A spin glass with unequal bonds on the checkerboard lattice, repeating every 18 sites

The infinite checkerboard lattice consists of the integer points (x, y) with x + y odd, with metric R² = x² + y². Only symmetries that also keep the grid of points with x and y both even count. Spins σ = ±1 have H = −Σ J σσ′, with bonds on the pairs at R² = 2 and those at 4 with a grid point at their midpoint. The couplings have periods (6,0) and (0,6). A cell's sites are a (1,0), b (3,0), c (5,0), d (0,1), e (2,1), f (4,1), g (1,2), h (3,2), i (5,2), j (0,3), k (2,3), l (4,3), m (1,4), n (3,4), o (5,4), p (0,5), q (2,5), r (4,5). Two letters name a bond, which may cross into the next cell. Unless listed, J = 1.

Sample 1: J = −1 on ae, gh, gk, km, nq; J = −2 on ac, fi, jo, jp; J = 2 on gi, gj, kn, ln, lo, or; J = −3 on be, fr, mn; J = 3 on ap, bc, bf, bq, br, cf, dp, ek, ij, il.
Sample 2: J = −1 on ad, ae, ap, aq, eg, gk, hk, kq, lo, lr, no; J = −2 on ac; J = 2 on ab, cp, ek, fh, gj, il, jo, kn, ln, or; J = −3 on eq; J = 3 on br, dg, eh, fi, hi, km, mq.
Sample 3: J = −1 on be, cf, fh, gh, gi, gj, jp, mp, or; J = −2 on dg, hk; J = 2 on bf, bq, il, km, kn, mn, op; J = −3 on cp, fi, lo, mo, no; J = 3 on ab, ad, ap, br, cd, fr, gk, mq.
Sample 4: J = −1 on cp, dg, di, fl, gh, ij, jm, kn, mn; J = −2 on ad, bc, il; J = 2 on ac, ap, bf, dj, dp, fh, lr, mq, op, or; J = −3 on ln; J = 3 on cr, gk, hi, km, lo, nq.

Bound each sample's ground-state energy per cell, E₀, over all configurations of the infinite lattice.

Per cell, E = −S + 2W, where S is the sum of the strengths |J|, and W is that sum over the broken (positive) terms. A loop with a negative product of J is frustrated: it must break a bond. If such loops are weighted so that those through each term add to at most its strength, their total weight is at most W. Those tried here repeat no letter, and loops must close in the infinite lattice.

Sample 1 has S = 90. Its shortest candidates have 3 terms (acd, acp, aeq, beq, bfr, cfr, egh, egk, fhi, fil, jmo, jmp, kmq, knq), and the best weights give W ≥ 11. Breaking ad, cp, eg, eq, fh, fl, fr, jm, kq in every cell would pay for these, but gives acdp no break. Allowing up to 4, 5 terms (33, 67 candidates) gives 14, 15.
The certificate puts weight 2 on bfr, ijol; 1 on acp, acd, beq, cfr, egh, fil, fhi, knq, jmop, bqmnr, gjpmk. So E₀ ≥ −90 + 2·15 = −60.
Setting σ = +1 only on e, h, i, k, l, n, o, r, and reversing all spins with each step of (6,0), breaks br, cd, cp, cr, eg, eq, fh, fl, jo, jp, kq, so W = 15 and E₀ = −60. The shortest loops proved 73% of W.

Sample 2 has S = 81. Its shortest candidates have 3 terms (abe, abq, aeq, beq, egh, ehk, kmq, knq, lnr, nor), and the best weights give W ≥ 6. Breaking ae, bq, eg, hk, kq, nr in every cell would pay for these, but gives ehgk no break. Allowing up to 4, 5, 6 terms (20, 58, 210 candidates) gives 8, 9, 10.
The certificate puts weight 1 on aeq, beq, ehk, knq, lnr, ijol, egjmk, gjpmk, abfhgd, dilnoj. So E₀ ≥ −81 + 2·10 = −61.
Setting σ = +1 only on d, g, j, o, r, and reversing all spins with each step of (6,0) or (0,6), breaks ae, bq, gh, hk, jm, jo, jp, kq, nr, so W = 10 and E₀ = −61. The shortest loops proved 60% of W.

Sample 3 has S = 89. Its shortest candidates have 3 terms (abe, acp, bcf, beq, cdp, cfr, egh, ehk, fhl, fil, jmo, jop), and the best weights give W ≥ 7. Breaking ac, be, cf, dp, eh, fl, jo in every cell would pay for these, but gives adge no break. Allowing up to 4, 5, 6, 7, 8 terms (29, 75, 241, 701, 1937 candidates) gives 12, 14, 31/2, 31/2, 16.
The certificate puts weight 1 on acp, beq, cfr, cdp, ehk, fil, jop, adge, gjmk, hknl, abqmp, abfhgd, bcdjif, gilomk, abrnmop, adifromq. So E₀ ≥ −89 + 2·16 = −57.
Setting σ = −1 only on h, i, o, p breaks ap, be, cf, dg, di, dp, eh, gj, hl, ij, il, jo, so W = 16 and E₀ = −57. The shortest loops proved 44% of W. A ground state can break terms with spare strength only at zero density, and here these are br, cd, cp, fr, gk, hi, kn, kq, lo, lr, mn, mq, no, nq.

Sample 4 has S = 81. Its shortest candidates have 3 terms (acd, acp, adp, bcf, bcr, cdp, dgj, egh, fhl, ghk, gij, hil, jmo, jmp, knq, lno, lnr, mnq), and the best weights give W ≥ 13. Breaking ad, br, cf, cp, gh, gj, hl, jm, kn, mn, no, nr in every cell would pay for these, but gives bcrf no break. Allowing up to 4, 5 terms (35, 73 candidates) gives 14, 15.
The certificate puts weight 2 on adp; 1 on bcf, fhl, ghk, gij, jmo, knq, lnr, lno, mnq, bcrf, cpor, acdge, bqnlr. So E₀ ≥ −81 + 2·15 = −51.
Setting σ = −1 only on c, l, o, r, and reversing all spins with each step of (6,0), breaks ad, br, cf, cp, dg, fr, gh, gi, hl, jm, kn, mn, no, nr, so W = 15 and E₀ = −51. The shortest loops proved 87% of W. Strength is spare on ab, ac, aq, be, cr, di, dj, eh, ek, eq, fh, fi, gk, hi, il, jp, km, lo, mp, mq, op, or.

All this took 0.7 s, with the cell's loops already listed.